Testing a trial state with one node for a cosh-type well on the line

(a) A particle on the line has H = −d²/dx² + V with V = cosh⁴x (ħ²/2m = 1). E₀ < E₁ < … are its levels among even states. Put y = sech²x ∈ (0, 1], so that y′ = −2y tanh x, tanh²x = 1 − y and V = 1/y². The state ψ = (y − 7/8)φ with φ = sech³x has as many nodes as the eigenfunction of E₁, and mean energy C. Prove or refute the claim E₁ ≤ C.
(b) As in (a), with V = 9 cosh⁴x (which becomes 9/y²), ψ = (y − 11/12)φ and φ = sech⁶x.

Bounds are rounded outwards (lower ones down, upper ones up), and C is rounded towards E₁. Gaps and percentages come from the rounded numbers as printed.

(a) The variational principle covers the trial state only if it is orthogonal to the exact lowest state. Here ψ′/φ = (21/8 − 5y) tanh x. Averaging over the normalized φ², ⟨yⁿ⁺¹⟩/⟨yⁿ⟩ = 2(n + 3)/(2n + 7), so ⟨1/y²⟩ = 15/8, ⟨1/y⟩ = 5/4, ⟨y⟩ = 6/7, ⟨y²⟩ = 16/21 and ⟨y³⟩ = 160/231. Then
  norm = ⟨49/64 − 7y/4 + y²⟩ = 49/64 − 3/2 + 16/21 = 37/1344
  kinetic = ⟨441/64 − 2121y/64 + 205y²/4 − 25y³⟩ = 441/64 − 909/32 + 820/21 − 4000/231 = 3193/14784
  potential = ⟨49/(64y²) − 7/(4y) + 1⟩ = 735/512 − 35/16 + 1 = 127/512
so C = (3193/14784 + 127/512)/(37/1344) = 54881/3256 > 16.85.

Let ξ = P exp(−∫W dx) have one node in x > 0. States that vanish at ξ's node form a subspace of codimension one, on which Barta's argument works on each side, so E₁ ≥ inf U with U = Hξ/ξ = V + W′ − W² + (2WP′ − P″)/P. W is chosen to cancel the pole, and primes mean d/dx. Take P = y − 5/6 and W = (35/(36y) + 1/3) tanh x. Then
  2WP′ − P″ = −35/9 − 13y/9 + 22y²/3 = (14/3 + 22y/3)(y − 5/6)
  V + W′ − W² = 71/(1296y²) + 2905/(1296y) − 47/108 + 4y/9
  U = 71/(1296y²) + 2905/(1296y) + 457/108 + 70y/9
  y²(U − 38/3) = 71/1296 + 2905y/1296 − 911y²/108 + 70y³/9 = (70/9)y(y − 911/1680)² + (71/1296 − 5507y/120960) ≥ 0
so E₁ ≥ 38/3 > 12.66.

A second Ritz value is always an upper bound. Take φ = sech⁴x and the orthogonal χ = (y − 8/9)φ. Matrix elements are taken as (g, Hh) = ∫(g′h′ + Vgh). Averaging over the normalized φ², ⟨yⁿ⁺¹⟩/⟨yⁿ⟩ = 2(n + 4)/(2n + 9), so ⟨1/y²⟩ = 35/24, ⟨1/y⟩ = 7/6, ⟨y⟩ = 8/9, ⟨y²⟩ = 80/99 and ⟨y³⟩ = 320/429. Then
  (φ, Hφ) = ⟨1/y² + 16 − 16y⟩ = 35/24 + 16 − 128/9 = 233/72
  (φ, Hχ) = ⟨−8/(9y²) + 1/y − 128/9 + 344y/9 − 24y²⟩ = −35/27 + 7/6 − 128/9 + 2752/81 − 640/33 = 409/1782
  (χ, Hχ) = ⟨64/(81y²) − 16/(9y) + 1105/81 − 4480y/81 + 236y²/3 − 36y³⟩ = 280/243 − 56/27 + 1105/81 − 35840/729 + 18880/297 − 3840/143 = 28439/104247
  ‖χ‖² = ⟨64/81 − 16y/9 + y²⟩ = 64/81 − 128/81 + 80/99 = 16/891
The Ritz values solve (E − 233/72)(E − 28439/1872) = 167281/57024, so E₀ ≤ 3833/416 − √((22381/3744)² + 167281/57024) < 3.00 and E₁ ≤ 3833/416 + √((22381/3744)² + 167281/57024) < 15.44. That is less than C, so the claim is true here.

So 12.66 ≤ E₁ ≤ 15.44, a gap of 26% of the spacing E₁ − E₀ (10.8). Numerically (uncertified) E₁ ≈ 13.766. On the same scale the lower bound misses it by 10%, and the upper by 16%.

(b) Here ψ′/φ = (11/2 − 8y) tanh x. Averaging over the normalized φ², ⟨yⁿ⁺¹⟩/⟨yⁿ⟩ = 2(n + 6)/(2n + 13), so ⟨1/y²⟩ = 99/80, ⟨1/y⟩ = 11/10, ⟨y⟩ = 12/13, ⟨y²⟩ = 56/65 and ⟨y³⟩ = 896/1105. Then
  norm = ⟨121/144 − 11y/6 + y²⟩ = 121/144 − 22/13 + 56/65 = 89/9360
  kinetic = ⟨121/4 − 473y/4 + 152y² − 64y³⟩ = 121/4 − 1419/13 + 8512/65 − 57344/1105 = 137/884
  potential = ⟨121/(16y²) − 33/(2y) + 9⟩ = 11979/1280 − 363/20 + 9 = 267/1280
so C = (137/884 + 267/1280)/(89/9360) > 38.23.

Take P = y − 11/12 and W = (143/(48y) + 5/4) tanh x. Then
  2WP′ − P″ = −143/12 + 35y/12 + 11y² = (13 + 11y)(y − 11/12)
  V + W′ − W² = 287/(2304y²) + 17017/(2304y) + 93/32 + 45y/16
  U = 287/(2304y²) + 17017/(2304y) + 509/32 + 221y/16
  y²(U − 908/25) = 287/2304 + 17017y/2304 − 16331y²/800 + 221y³/16 = (221/16)y(y − 3/4)² + (61/200)(y − 5/8)² + (25/4608 − 7y/2880) ≥ 0
so E₁ ≥ 908/25 = 36.32.

Take φ = sech⁷x and the orthogonal χ = (y − 14/15)φ. Averaging over the normalized φ², ⟨yⁿ⁺¹⟩/⟨yⁿ⟩ = 2(n + 7)/(2n + 15), so ⟨1/y²⟩ = 143/120, ⟨1/y⟩ = 13/12, ⟨y⟩ = 14/15, ⟨y²⟩ = 224/255 and ⟨y³⟩ = 1344/1615. Then
  (φ, Hφ) = ⟨9/y² + 49 − 49y⟩ = 429/40 + 49 − 686/15 = 1679/120
  (φ, Hχ) = ⟨−42/(5y²) + 9/y − 686/15 + 1631y/15 − 63y²⟩ = −1001/100 + 39/4 − 686/15 + 22834/225 − 4704/85 = 1147/7650
  (χ, Hχ) = ⟨196/(25y²) − 84/(5y) + 11629/225 − 36064y/225 + 993y²/5 − 81y³⟩ = 7007/750 − 91/5 + 11629/225 − 504896/3375 + 74144/425 − 108864/1615 = 35489/128250
  ‖χ‖² = ⟨196/225 − 28y/15 + y²⟩ = 196/225 − 392/225 + 224/255 = 28/3825
The Ritz values solve (E − 1679/120)(E − 603313/15960) = 1315609/428400, so E₀ ≤ 13777/532 − √((190003/15960)² + 1315609/428400) < 13.87 and E₁ ≤ 13777/532 + √((190003/15960)² + 1315609/428400) < 37.93. That is less than C, so the claim is true here.

So 36.32 ≤ E₁ ≤ 37.93, a gap of 6.9% of the spacing E₁ − E₀ (23.2). Numerically (uncertified) E₁ ≈ 37.023. On the same scale the lower bound misses it by 3.0%, and the upper by 3.9%.